Building the Kantorovich potential of three electrons on 12 sites of a kagome lattice

A finite lattice model has three electrons, at most one per site. Along two unit vectors at 60°, the sites are A (3,0), B (2,1), C (4,1), D (1,2), E (2,2), F (3,2), G (0,3), H (2,3), J (0,4), K (1,4), L (2,4), M (0,5):

     A
    B   C
   D E F
  G   H
   J K L
    M

The Coulomb pair energy 100/r is rounded to w = 100, 58, 50, 38, 33, 29, 28, 25, 23 at squared distances r² = 1, 3, 4, 7, 9, 12, 13, 16, 19. The mean occupations are ρ = A 0.1, B 0.15, C 0.05, D 0.3, E 0.15, F 0.1, G 0.45, H 0.2, J 0.5, K 0.3, L 0.2, M 0.5. A plan is a mixture of configurations (lists of occupied sites) with these means, and V is the least mean repulsion of any plan. No quantum state with these occupations has less.

The pair energies are
    B  C   D   E   F   G   H   J   K   L   M
A 100 58  50  58  50  33  38  28  29  28  23
B     50 100 100  58  50  50  38  38  33  29
C         38  58 100  29  50  28  33  38  25
D            100  50 100  58  58  50  38  38
E                100  58 100  50  58  50  38
F                     38 100  38  50  58  33
G                         50 100  58  38  50
H                             58 100 100  50
J                                100  50 100
K                                    100 100
L                                         58

Given any potential u on the sites, call a configuration's repulsion minus its sum of u its net energy. If c is the lowest of the 220 net energies, averaging gives V ≥ c + Σ u_i ρ_i. Start from the Hartree potential Σ_{j≠i} w_ij ρ_j, rounded: u = A 109, B 147, C 110, D 169, E 181, F 148, G 165, H 183, J 185, K 205, L 155, M 152. The lowest is EGK, with c = 174 − 181 − 165 − 205 = −377, so V ≥ −377 + 502.95 = 125.95.

If every lowest configuration has at most k electrons in a set S, but ρ(S) > k, raising u on S by δ gains δ(ρ(S) − k), until a fuller configuration ties. Each step scans many sets for an S with a large gain. It lists the configurations that are lowest, then one that ties with them soonest and its present net energy.
1. S = ACDGJM has ρ = 1.9 but gets 1 from EGK. CDK has 2 there, at 121 − 110 − 169 − 205 = −363, so δ = 14. Now u = (123, 147, 124, 183, 181, 148, 179, 183, 199, 205, 155, 166), c = −391, V ≥ 138.55.
2. S = GJM has ρ = 1.45 but gets at most 1 from CDK, DHJ, DJL, EGK. EGM has 2 there, at 146 − 181 − 179 − 166 = −380, so δ = 11. Now u = (123, 147, 124, 183, 181, 148, 190, 183, 210, 205, 155, 177), c = −402, V ≥ 143.5.
3. S = JKM has ρ = 1.3 but gets 1 from DHJ, DJL, EGK, EGM. DJK has 2 there, at 208 − 183 − 210 − 205 = −390, so δ = 12. Now u = (123, 147, 124, 183, 181, 148, 190, 183, 222, 217, 155, 189), c = −414, V ≥ 147.1.
4. S = ACFJM has ρ = 1.25 but gets at most 1 from DHJ, DJK, DJL, EGK, EGM. DFJ has 2 there, at 146 − 183 − 148 − 222 = −407, so δ = 7. Now u = (130, 147, 131, 183, 181, 155, 190, 183, 229, 217, 155, 196), c = −421, V ≥ 148.85.
5. S = ABCHKLM has ρ = 1.5 but gets at most 1 from DFJ, DHJ, DJK, DJL, EGM. AJK has 2 there, at 157 − 130 − 229 − 217 = −419, so δ = 2. Now u = (132, 149, 133, 183, 181, 155, 190, 185, 229, 219, 157, 198), c = −423, V ≥ 149.85.
6. S = BCJM has ρ = 1.2 but gets 1 from AJK, DHJ, DJK, DJL, EGM, GHM. BJK has 2 there, at 176 − 149 − 229 − 219 = −421, so δ = 2. Now u = (132, 151, 135, 183, 181, 155, 190, 185, 231, 219, 157, 200), c = −425, V ≥ 150.25.
7. S = ABDM has ρ = 1.05 but gets 1 from AJK, BJK, CDJ, DHJ, DJK, DJL, EGM, GHM. DHM has 2 there, at 146 − 183 − 185 − 200 = −422, so δ = 3. Now u = (135, 154, 135, 186, 181, 155, 190, 185, 231, 219, 157, 203), c = −428, V ≥ 150.4.
8. S = CKLM has ρ = 1.05 but gets at most 1 from AJK, BJK, CDJ, DHJ, DHM, DJK, DJL, EGM, GHM. CGK has 2 there, at 120 − 135 − 190 − 219 = −424, so δ = 4. Now u = (135, 154, 139, 186, 181, 155, 190, 185, 231, 223, 161, 207), c = −432, V ≥ 150.6.
9. S = F has ρ = 0.1 but gets none from AJK, BJK, CDJ, CGK, CGM, CJK, DHM, DJK, DJL, EGM, GHM. FGM has 1 there, at 121 − 155 − 190 − 207 = −431, so δ = 1. Now u = (135, 154, 139, 186, 181, 156, 190, 185, 231, 223, 161, 207), c = −432, V ≥ 150.7.

The lowest configurations can now be mixed into ρ, and such a plan attains the bound:
probability | configuration | repulsion | sum of u
0.2 | DJL | 58 + 38 + 50 = 146 | 578
0.15 | BJK | 38 + 38 + 100 = 176 | 608
0.15 | EGM | 58 + 38 + 50 = 146 | 578
0.15 | GHM | 50 + 50 + 50 = 150 | 582
0.1 | AJK | 28 + 29 + 100 = 157 | 589
0.1 | FGM | 38 + 33 + 50 = 121 | 553
0.05 | CGM | 29 + 25 + 50 = 104 | 536
0.05 | DHM | 58 + 38 + 50 = 146 | 578
0.05 | DJK | 58 + 50 + 100 = 208 | 640
Hence V = 0.2·146 + 0.15·176 + 0.15·146 + 0.15·150 + 0.1·157 + 0.1·121 + 0.05·104 + 0.05·146 + 0.05·208 = 150.7, which is 100.94 below the mean field, Σ_{i<j} w_ij ρ_i ρ_j ≈ 251.64. Relative to that 100.94, the gap was 25% initially, 7.1% after step 2, 0.84% after step 5, 0.30% after step 7 and 0.099% after step 8.

An error in the potential leaves the bound valid, at this price:
change | a lowest configuration | change in c | change in Σ u_i ρ_i | loss
u_J + 5 | AJK | −5 | 2.5 | 2.5
u_J − 5 | CGK | 0 | −2.5 | 2.5
u_D + 5 | CDJ | −5 | 1.5 | 3.5
u_D − 5 | AJK | 0 | −1.5 | 1.5
u_L + 5 | DJL | −5 | 1 | 4
u_L − 5 | AJK | 0 | −1 | 1
u_A + 5 | AJK | −5 | 0.5 | 4.5
u_A − 5 | BJK | 0 | −0.5 | 0.5